A moment hierarchy for spins 1 on a 21-site fragment of the square lattice

All 21 sites have spin s = 1. H = Σ J Sᵢ·Sⱼ over 28 bonds:
J = 1 on the path 5–6–…–9, the path 13–14–…–17, 1–2, 1–5, 2–6, 3–4, 3–8, 4–9, 6–10, 7–11, 8–12, 10–11, 10–14, 11–12, 11–15, 12–16, 13–18, 14–19, 16–20, 17–21, 18–19, 20–21
It has 1.0×10¹⁰ states and 128 site symmetries. Enclose its ground-state energy E₀.

Bounds are rounded outwards (lower ones down, upper ones up). Gaps and percentages come from the printed bounds.

Luttinger–Tisza. As a matrix, J + diag(μ) ⪰ 0 for μ = 2 on {1…5,9,13,17…21}, 4 on {6,8,11,14,16} and 3 on {7,10,12,15}. Then H + ½Σ μSᵢ² is a sum of squares, and E₀ ≥ −½Σ μ s(s+1) = −½(12×2×2 + 5×4×2 + 4×3×2) ≥ −56.000. With s² instead, unentangled states have ⟨H⟩ ≥ −28.000.

Or split H into solvable pieces and their symmetry images, and add up the minima. S(A) sums the spins on the sites A:
  S₆·S(2,5,7,10) ≥ −1×(4 + 1) = −5; likewise S₈·S(3,7,9,12), S₁₄·S(10,13,15,19) and S₁₆·S(12,15,17,20)
  S₁₁·S(7,10,12,15) ≥ −1×(4 + 1) = −5
  S₁·S(2,5) ≥ −1×(2 + 1) = −3; likewise S₄·S(3,9), S₁₈·S(13,19) and S₂₁·S(17,20)
So E₀ ≥ −4×5 − 5 − 4×3 = −37. Luttinger–Tisza's optimum would make S₆·S(2,5,7,10) ≈ −8.0, below its minimum.

Matrix-product states of spin 3 keeping 10, 30, 100 and 300 multiplets (9 s) certify E₀ ≤ −35.412, −35.518, −35.521 and −35.521. From below, minimize ⟨H⟩ over moments that obey ⟨O†O⟩ ≥ 0 for O in a growing span of operators, and two commutator conditions that any ground state meets. Quadratics are Sᵢ·Sⱼ, Sᵢ×Sⱼ and the symmetric traceless tensors SᵢᵃSⱼᵇ (also with i = j). Gaps are relative to the best trial energy, −35.521:
  the identity and the 21 spins, which is Luttinger–Tisza with the best μ (28 moments, <0.1 s): E₀ ≥ −56.000, gap 58%
  + quadratics on the 28 bonds (183 moments, 0.1 s): E₀ ≥ −36.878, gap 3.8%
  + quadratics on 66 pairs within distance 2 (536 moments, 0.4 s): E₀ ≥ −35.937, gap 1.2%
  + quadratics on all 210 pairs (1504 moments, 5 s): E₀ ≥ −35.723, gap 0.57%
  + ⟨[H, Sᵢ·Sⱼ×Sₖ]⟩ = 0 (1504 moments, 4 s): E₀ ≥ −35.698, gap 0.50%
  + ⟨[O†, [H, O]]⟩ ≥ 0 (1504 moments, 11 s): E₀ ≥ −35.675, gap 0.43%
  + Sᵢ(Sⱼ·Sₖ) and Sᵢ·Sⱼ×Sₖ on connected sites (2947 moments, 24 s): E₀ ≥ −35.560, gap 0.11%
So −1.6934 ≤ E₀/21 ≤ −1.6914. Entanglement gains at least −28 + 35.521 = 7.521, and the enclosure's width, 0.039, is 0.52% of that.

The quadratics gain 20.277 in reaching −35.723. That bound falls to −37.197 (7% of the gain lost) without Sᵢ·Sⱼ, falls to −42.956 (36% of the gain lost) without Sᵢ×Sⱼ and barely changes without the tensors.

Uncertified mean ⟨Sᵢ·Sⱼ⟩ in the last relaxation (trial state in brackets), for 84 of the 210 pairs:
  distance 1: −1.472 (−1.472) on 8 pairs like 1–2, −1.234 (−1.234) on 8 pairs like 2–6, −1.137 (−1.135) on 8 pairs like 6–7, −1.203 (−1.200) on 4 pairs like 7–11
  distance 2: 0.912 (0.913) on 4 pairs like 1–6, 1.000 (1.000) on 4 pairs like 2–5, 0.802 (0.801) on 16 pairs like 2–7
  distance 3: −0.716 (−0.717) on 8 pairs like 1–7
  distance 4: 0.530 (0.533) on 8 pairs like 1–8
  distance 5: −0.495 (−0.499) on 16 pairs like 1–3
The pieces' gap of 4.2% arises as the trial state's unrounded correlations give S₆·S(2,5,7,10) ≈ −4.74 against −5, S₁₁·S(7,10,12,15) ≈ −4.80 against −5 and S₁·S(2,5) ≈ −2.94 against −3.

With ⟨H⟩ at most the trial energy, quadratics and commutators certify that in any ground state ⟨Sᵢ·Sⱼ⟩, averaged over the 8 pairs like 6–7, is in [−1.188, −1.087], below the unentangled limit −1. Likewise 10.2 ≤ S(S+1) ≤ 14.2, so the total spin is 3. As no loop is frustrated, Lieb–Mattis agrees.